Raising a lower bound with cutting planes, one fixed square at a time: 4 electrons in 4 orbitals of propadienone with its C3–O bond stretched to 1.35 Å

Propadienone (C₃H₂O, SMILES C=C=C=O, with its heavy atoms numbered from the left), with its C3–O bond stretched from 1.17 to 1.35 Å. It lies in the xy plane. We keep 4 electrons in 4 localized RHF/6-31G* orbitals, and freeze the other 24. Filled in the mean field: 1 = σ(C3–O), 2 = p(O). Empty: 3 = σ*(C3–O), 4 = πz*(C3–O).

Let a_p and b_p remove an up and a down electron from orbital p, and E_pq = a_p†a_q + b_p†b_q. Then H = Σ h_pq E_pq + ½ Σ (pq|rs) (E_pq E_rs − δ_qr E_ps) is defined by these rounded integrals, with h_pq = h_qp and (pq|rs) = (qp|rs) = (rs|pq). Any others are set to zero. That can drop small repulsion integrals, apart from their mean field, which we add to h. With that and the rounding, this H is only a model of the active space. Energies are in millihartree.
h11 = −3036, h22 = −2385, h33 = −1864, h44 = −1643, h12 = −9, h13 = 341
(11|11) = 819, (11|22) = 614, (11|33) = 737, (11|44) = 527, (22|22) = 717, (22|33) = 603, (22|44) = 425, (33|33) = 717, (33|44) = 529, (44|44) = 531
(12|12) = 56, (13|13) = 187, (14|14) = 28, (23|23) = 32, (24|24) = 10, (34|34) = 43
(11|12) = 2, (11|13) = −62, (22|13) = −153, (33|12) = 3, (33|13) = −67, (44|12) = 2, (44|13) = 38
(12|23) = −27, (14|34) = 20

E₀ is the lowest energy of this finite-basis H for N↑ = 2 up and N↓ = 2 down electrons. Write u_p = a_p†a_p and d_p = b_p†b_p for the occupations. ⟨H⟩ is linear in the moments, the expectation values of normal-ordered products, which make up the reduced density matrices (RDMs). As H is real, we can take the state to be real, so that a product and its adjoint have the same moment. We also average every state over exchanging up and down, so that ⟨d1⟩ = ⟨u1⟩ and so on. Minimizing ⟨H⟩ over all values of the moments that meet a chosen set of necessary conditions is a semidefinite program, and gives a lower bound (the variational 2-RDM method, or bootstrap).

The N-representability conditions that we impose are:
- Sum rules: ⟨(N↑ − 2)X⟩ = ⟨(N↓ − 2)X⟩ = 0, where X is 1, a_p†a_q or b_p†b_q.
- Box bounds: a product of occupations has a moment between 0 and 1, and any other moment is within ±0.5.
- ⟨A†A⟩ ≥ 0 for each single operator A that is a product of one or two creators or annihilators.
- The square O†O has ⟨O†O⟩ ≥ 0 for every real combination O of the operators in a chosen basis, so that their moment matrix ⟨A†B⟩ is positive semidefinite. It has a block for each way of changing N↑ and N↓, up to exchanging them: a†a (with b†b and 1), a†b, aa, ba, a†a†, a†b†, a and a†. Complete blocks give the P (pair), Q (hole pair) and G (particle–hole) conditions.

This H is small enough to diagonalize, so we do that first. To make a trial state, we take the main kets of the exact lowest state, and optimize and round their amplitudes. This trial state, which we don't normalize, gives an upper bound. In its kets, pq creates the singlet pair a_p†b_q† + a_q†b_p†, and pp creates a_p†b_p†.
ψ = 500|11 22⟩ − 41|22 33⟩ − 11|11 33⟩ − 6|22 44⟩ − 4|11 44⟩
Its energy is U ≈ −6978.427, and its correlation energy, counted from its first ket, is 16.4. The orbitals hold 1.99, 2.00, 0.01 and 0.00 electrons. By the gap we mean U minus the lower bound, and by a gain or loss a rise or fall of the lower bound. We also solve with complete blocks beforehand, and use that bound and E₀ to judge our progress and decide when to stop.

We start with the operators that act only within orbitals {1, 3} or {2, 4}:
Complete blocks: a, a†
Block a†a: 1, u1, a1†a3, u2, a2†a4, a3†a1, u3, a4†a2, u4, d1, b1†b3, d2, b2†b4, b3†b1, d3, b4†b2, d4
Block a†b: a1†b1, a1†b3, a2†b2, a2†b4, a3†b1, a3†b3, a4†b2, a4†b4
Block aa: a3a1, a4a2
Block ba: b1a1, b3a1, b2a2, b4a2, b1a3, b3a3, b2a4, b4a4
Block a†a†: a1†a3†, a2†a4†
Block a†b†: a1†b1†, a1†b3†, a2†b2†, a2†b4†, a3†b1†, a3†b3†, a4†b2†, a4†b4†
The bound is then −6986.75.

Instead of enlarging the basis, we now add cutting planes: single conditions ⟨O†O⟩ ≥ 0, in which O has up to 4 terms with fixed coefficients. The most violated cut on a few operators is the lowest eigenvector of their moment matrix at the minimizer. We also try 1 − θ times that matrix plus θ times the trial state's, which favours an O that nearly annihilates ψ. The eigenvectors are scaled and rounded to integers.

If the square averages to −v at the minimizer and to s in ψ, then moving the minimizer a fraction v/(v + s) of the way to ψ satisfies the cut. So its gain has the ceiling gap × v/(v + s). At each step we search all the operators, in the basis or not, for small sets that give a violated cut, and shortlist up to ten by cheap estimates that use ψ. We make their cuts for θ = 0, 0.5, 0.8 and 0.95, and discard any that the minimizer satisfies. We try the rest by solving again, and keep the best. Those that we show or work through are picked afterwards: the winner, and a random sample that favours cuts from the same set. Choices are made before rounding, and ties or very near ties are broken arbitrarily. Gains, losses and computed bounds follow from the rounded gaps, so a very small gain or loss shows as zero. Moments, matrix entries, weights and other diagnostics are each rounded from unrounded values, so they can disagree in the last digits, or show as zero when small. Numbers are computed in floating point unless they are called proved. Proved bounds are rounded outwards, and the windows between them come from the printed numbers, as do percentages. By the minimizer we mean the optimal moments, taken near their analytic centre if they aren't unique.

The dual solution is a certificate: it writes ⟨H⟩ as the bound plus nonnegative terms, such as weighted squares. A term's slack is its value in ψ, so the slacks add up to the gap and show where the bound, or ψ, falls short. In a tight certificate, an operator's square can therefore have a large weight only if the operator nearly annihilates ψ. A certificate's split into squares isn't unique, so squares that we quote in different places can come from different splits.

Step 1. The gap is 8.32. We try 8 cuts, and show 6.
Terms with most slack, taking at most one from each block: 8.0(0.5 − ⟨d2a1†a2⟩) has 4.0; 4.0(0.5 − ⟨u4a1†a2⟩) has 2.0.
The minimizer has ⟨d2a1†a2⟩ = 0.5 (0.00 in ψ; coefficient 0 in ⟨H⟩). For A = a1†b2 and B = a2†b2,
⟨A†A⟩ = ⟨u2⟩ − ⟨u1d2⟩ = 0.01
⟨A†B⟩ = −⟨d2a1†a2⟩ = −0.5, ⟨B†B⟩ = ⟨u2⟩ − ⟨u2d2⟩ = 0.00
In ψ, these entries are 0.01; 0, 0.
θ | O | ⟨O†O⟩ | in ψ | ceiling | gain
0 | A + B | −1.0 | 0.01 | 8.2 | 3.97
0.95 | 2 a2†b2 + a1†b2 + a2†b1 | −4.0 | <0.01 | 8.3 | 3.99
0 | a2†b1 + a2†b2 | −1.0 | <0.01 | 8.3 | 3.98
0.5 | a1†b2† + a2†b1† − a2†b2† | −2.0 | <0.01 | 8.3 | 3.98
0.95 | a1†b3† + a2†b3† | −1.0 | <0.01 | 8.3 | 2.01
0 | a2†b1† − a2†b2† | −1.0 | <0.01 | 8.3 | 3.98
We keep the square of 2 a2†b2 + a1†b2 + a2†b1. Since a2†b1 puts an electron into the nearly full p(O), it nearly annihilates ψ, and its square averages to only 0.0005 there.

Step 2. The gap is 4.33. We try 7 cuts, and show 6.
Terms with most slack: 4.0(0.5 − ⟨u4a1†a2⟩) has 2.0; 4.0(0.5 + ⟨d3a1†a2⟩) has 2.0.
The minimizer has ⟨u4a1†a2⟩ = 0.5 (0.00 in ψ; coefficient 8 in ⟨H⟩, counting every term with this moment) and ⟨d3a1†a2⟩ = −0.5 (0.00 in ψ; coefficient 12 in ⟨H⟩). For A = a2†a1, B = u4 and C = d3,
⟨A†A⟩ = ⟨u1⟩ − ⟨u1u2⟩ = 0.00
⟨A†B⟩ = ⟨u4a1†a2⟩ = 0.5, ⟨B†B⟩ = ⟨u4⟩ = 0.00
⟨A†C⟩ = ⟨d3a1†a2⟩ = −0.5, ⟨B†C⟩ = ⟨u3d4⟩ = 0.00, ⟨C†C⟩ = ⟨u3⟩ = 0.01
In ψ, these entries are 0.00; 0, 0.00; 0, 0, 0.01.
θ | O | ⟨O†O⟩ | in ψ | ceiling | gain
0 | A − B + C | −2.0 | 0.01 | 4.3 | 3.98
0.8 | 2A − B + C | −4.0 | 0.01 | 4.3 | 3.99
0.95 | a1†a2 + a2†a1 − u4 + d3 | −4.0 | 0.01 | 4.3 | 3.98
0.95 | a1†a4 + a2†a4 | −1.0 | <0.01 | 4.3 | 1.99
0.5 | b1†b4 + b2†b4 | −1.0 | <0.01 | 4.3 | 1.99
0.5 | a1†b3† + a2†b3† | −1.0 | <0.01 | 4.3 | 2.00
We keep the square of 2 a2†a1 − u4 + d3. Since a2†a1 puts an electron into the nearly full p(O), it nearly annihilates ψ, and its square averages to only 0.0005 there.

Step 3. The gap is 0.342. We try 16 cuts, and show 7.
The minimizer has ⟨d4a1†a3⟩ = −0.0005 (0.0000 in ψ; coefficient 152 in ⟨H⟩). For A = b4a3 and B = b4a1,
⟨A†A⟩ = ⟨u3d4⟩ = 0.000188
⟨A†B⟩ = ⟨d4a1†a3⟩ = −0.0004765, ⟨B†B⟩ = ⟨u1d4⟩ = 0.00054
In ψ, these entries are 0; 0, 0.0000635.
θ | O | ⟨O†O⟩ | in ψ | ceiling | gain
0 | 3A + 2B | −0.0019 | 0.00025 | 0.30 | 0.005
0.8 | 2A + B | −0.00061 | 0.000064 | 0.31 | 0.002
0.95 | 3A + B | −0.00063 | 0.000064 | 0.31 | 0.000
0 | 3 b4a3 + 2 b4a1 + b3a4 | −0.0025 | 0.00025 | 0.31 | 0.006
0.95 | 3 b3a4 + b1a4 | −0.00063 | 0.000064 | 0.31 | 0.000
0.5 | 3 a1†b2† − 2 a3†b2† | −0.0019 | 0.00025 | 0.30 | 0.005
0.5 | 3 a2†b1† − 2 a2†b3† | −0.0019 | 0.00025 | 0.30 | 0.005
We keep the square of 3 b4a3 + 2 b4a1 + b3a4.

Step 4. The gap is 0.336. We try 18 cuts, and show 8.
The minimizer has ⟨a3†b3†b4a4⟩ = 0.0021 (0.0012 in ψ; coefficient 86 in ⟨H⟩) and ⟨u3d4⟩ = 0.0005 (0.0000 in ψ). For A = a3†b4 and B = a4†b3,
⟨A†A⟩ = ⟨u4⟩ − ⟨u3d4⟩ = 0.00018
⟨A†B⟩ = −⟨a3†b3†b4a4⟩ = −0.00207, ⟨B†B⟩ = ⟨u3⟩ − ⟨u3d4⟩ = 0.0066
In ψ, these entries are 0.000206; −0.00115, 0.00715.
θ | O | ⟨O†O⟩ | in ψ | ceiling | gain
0 | 3A + B | −0.0042 | 0.0021 | 0.224 | 0.034
0.5 | 4A + B | −0.0071 | 0.0012 | 0.287 | 0.035
0.8 | 5A + B | −0.010 | 0.0008 | 0.31 | 0.030
0.95 | 6A + B | −0.012 | 0.0008 | 0.32 | 0.024
0 | 3 b2†b1 − a1†a2 | −0.0042 | 0.00040 | 0.31 | 0.035
0.5 | 4 a2†a1 − b1†b2 | −0.0071 | 0.00043 | 0.32 | 0.034
0.8 | 7 a2†b1 + 2 a1†b2 | −0.023 | 0.0011 | 0.32 | 0.036
0.5 | a1†b3† + a2†b3† | −0.0043 | 0.00021 | 0.32 | 0.000
We keep the square of 7 a2†b1 + 2 a1†b2.

Step 5. The gap is 0.300. We try 9 cuts, and show 4.
Slack in each block or other part of the certificate, leaving out any that rounds to zero: a†a 0.056, cuts 0.021, ba 0.047, a†b† 0.153, a† 0.023.
Terms with most slack: the square of a1†b1† + 0.28 a2†b2† + 0.09 a3†b3† + 0.04 a1†b3† + … with weight 789 has 0.09; the square of a1†a3 + b1†b3 − 0.56 u2 + 2.18 + … with weight 228 has 0.06.
The minimizer has ⟨u2d3⟩ = 0.00697 (0.00667 in ψ). For A = a2†b3 and B = a3†b2,
⟨A†A⟩ = ⟨u3⟩ − ⟨u2d3⟩ = 0.000143
⟨A†B⟩ = −⟨a2†b2†b3a3⟩ = 0.0215, ⟨B†B⟩ = ⟨u2⟩ − ⟨u2d3⟩ = 0.99
In ψ, these entries are 0.00048; 0.0218, 0.99.
θ | O | ⟨O†O⟩ | in ψ | ceiling | gain
0 | 39A − B | −0.47 | 0.020 | 0.288 | 0.039
0.5 | 40A − B | −0.50 | 0.014 | 0.292 | 0.041
0 | 39 a2†a3 + b3†b2 | −0.47 | 0.020 | 0.288 | 0.037
0.5 | a1†b3† + a2†b3† | −0.0047 | 0.00021 | 0.287 | 0.000
We keep the square of 40 a2†b3 − a3†b2. To see why a2†b3 and a3†b2 go together, note that a2†b3|11 33⟩ = −a3†b2|11 22⟩. These kets have amplitudes −11 and 500 in ψ, so they cancel in a2†b3 − 0.022 a3†b2. Its square averages to 0.0000001 in ψ, against 0.00048 for a2†b3 alone.

Step 6. The gap is 0.259. We try 13 cuts, and show 6.
The minimizer has ⟨a1†a2⟩ = 0.0024 (0.0000 in ψ; coefficient −36 in ⟨H⟩). For A = a2†b2 and B = a2†b1,
⟨A†A⟩ = ⟨u2⟩ − ⟨u2d2⟩ = 0.000104
⟨A†B⟩ = ⟨a1†a2⟩ − ⟨d2a1†a2⟩ = 0.00071, ⟨B†B⟩ = ⟨u1⟩ − ⟨u1d2⟩ = 0.00054
In ψ, these entries are 0; 0, 0.00054.
θ | O | ⟨O†O⟩ | in ψ | ceiling | gain
0 | 3A − 2B | −0.0054 | 0.0022 | 0.184 | 0.010
0.5 | 2A − B | −0.0019 | 0.00054 | 0.202 | 0.010
0.8 | 3A − B | −0.0028 | 0.00054 | 0.217 | 0.010
0.5 | 7 a2†b2 + a1†b2 | −0.012 | 0.0068 | 0.165 | 0.006
0.5 | a1†b3† + a2†b3† | −0.0048 | 0.00021 | 0.248 | 0.000
0.8 | 4 a2†b1† + a2†b2† | −0.00061 | 0.00054 | 0.137 | 0.001
We keep the square of 2 a2†b2 − a2†b1.

Step 7. The gap is 0.249. We try 12 cuts, and show 5.
The minimizer has ⟨d2a1†a2⟩ = 0.0013 (0.0000 in ψ; coefficient 0 in ⟨H⟩). For A = a2†b2 and B = a1†b2,
⟨A†A⟩ = ⟨u2⟩ − ⟨u2d2⟩ = 0.000131
⟨A†B⟩ = −⟨d2a1†a2⟩ = −0.00127, ⟨B†B⟩ = ⟨u2⟩ − ⟨u1d2⟩ = 0.0067
In ψ, these entries are 0; 0, 0.0068.
θ | O | ⟨O†O⟩ | in ψ | ceiling | gain
0 | 5A + B | −0.0027 | 0.0068 | 0.071 | 0.004
0.5 | 9A + B | −0.0055 | 0.0068 | 0.111 | 0.004
0 | 2 a2†a1 − 2 u4 + b2†b1 | −0.013 | 0.0035 | 0.196 | 0.000
0.5 | 2 b2†b1 − 2 d4 + a2†a1 | −0.013 | 0.0035 | 0.196 | 0.000
0.95 | a1†a3† + a2†a3† | −0.0029 | 0.00021 | 0.232 | 0.000
We keep the square of 5 a2†b2 + a1†b2.

With 7 cuts, the bound is −6978.672 and the gap is 0.245. We stop here, because our limited search finds no candidate that gains much, though a wider one might. These are the cuts' weights in the final certificate, and what each is now worth:
step | gain when added | weight now | loss if removed now
1 | 3.99 | 0 | 0.000
2 | 3.99 | 1.0 | 3.99
3 | 0.006 | 16 | 0.023
4 | 0.036 | 5.8 | 0.074
5 | 0.041 | 0.14 | 0.039
6 | 0.010 | 2.0 | 0.009
7 | 0.004 | 1.6 | 0.004
Putting the cuts' terms into the basis instead (8 more operators), so that the solver can choose the coefficients, leaves a gap of 0.095.

For comparison, we can always take the most violated cut that we find, with θ = 0. That gives these cuts and gaps: a2†a1 + u3 + b2†b1 + d3 → 4.36; u1 − u2 + b1†b2 + b2†b1 → 4.36; a1†b1 + a1†b2 + a2†b1 + a2†b2 → 0.386; a2†a1 − u4 + b2†b1 − d4 → 0.346; 10 a1†b1† + 7 a1†b2† + 7 a2†b1† + a3†b3† → 0.346; 2 a1†b2† + 2 a2†b1† − a3†b3† → 0.346; 12 a2†b3 − 11 a1†b3 + 2 a3†b1 − a3†b2 → 0.346. After as many cuts, the search above had 0.245.

Completing every block, which gives all of P, Q and G, would leave a gap of 0.047. Adding the T1 and T2 conditions as well, ⟨O†O + OO†⟩ ≥ 0 for every cubic O, would leave 0.010.

The sum-of-squares certificate for the conditions that we chose, rounded to rational numbers and verified in exact arithmetic, proves E₀ ≥ −6978.672.

With the trial state, we have proved −6978.672 ≤ E₀ ≤ −6978.427, a window of 0.245, or 1.5% of ψ's correlation energy. Our earlier diagonalization gave E₀ ≈ −6978.437, so the lower bound is off by 0.235 and the upper by 0.010.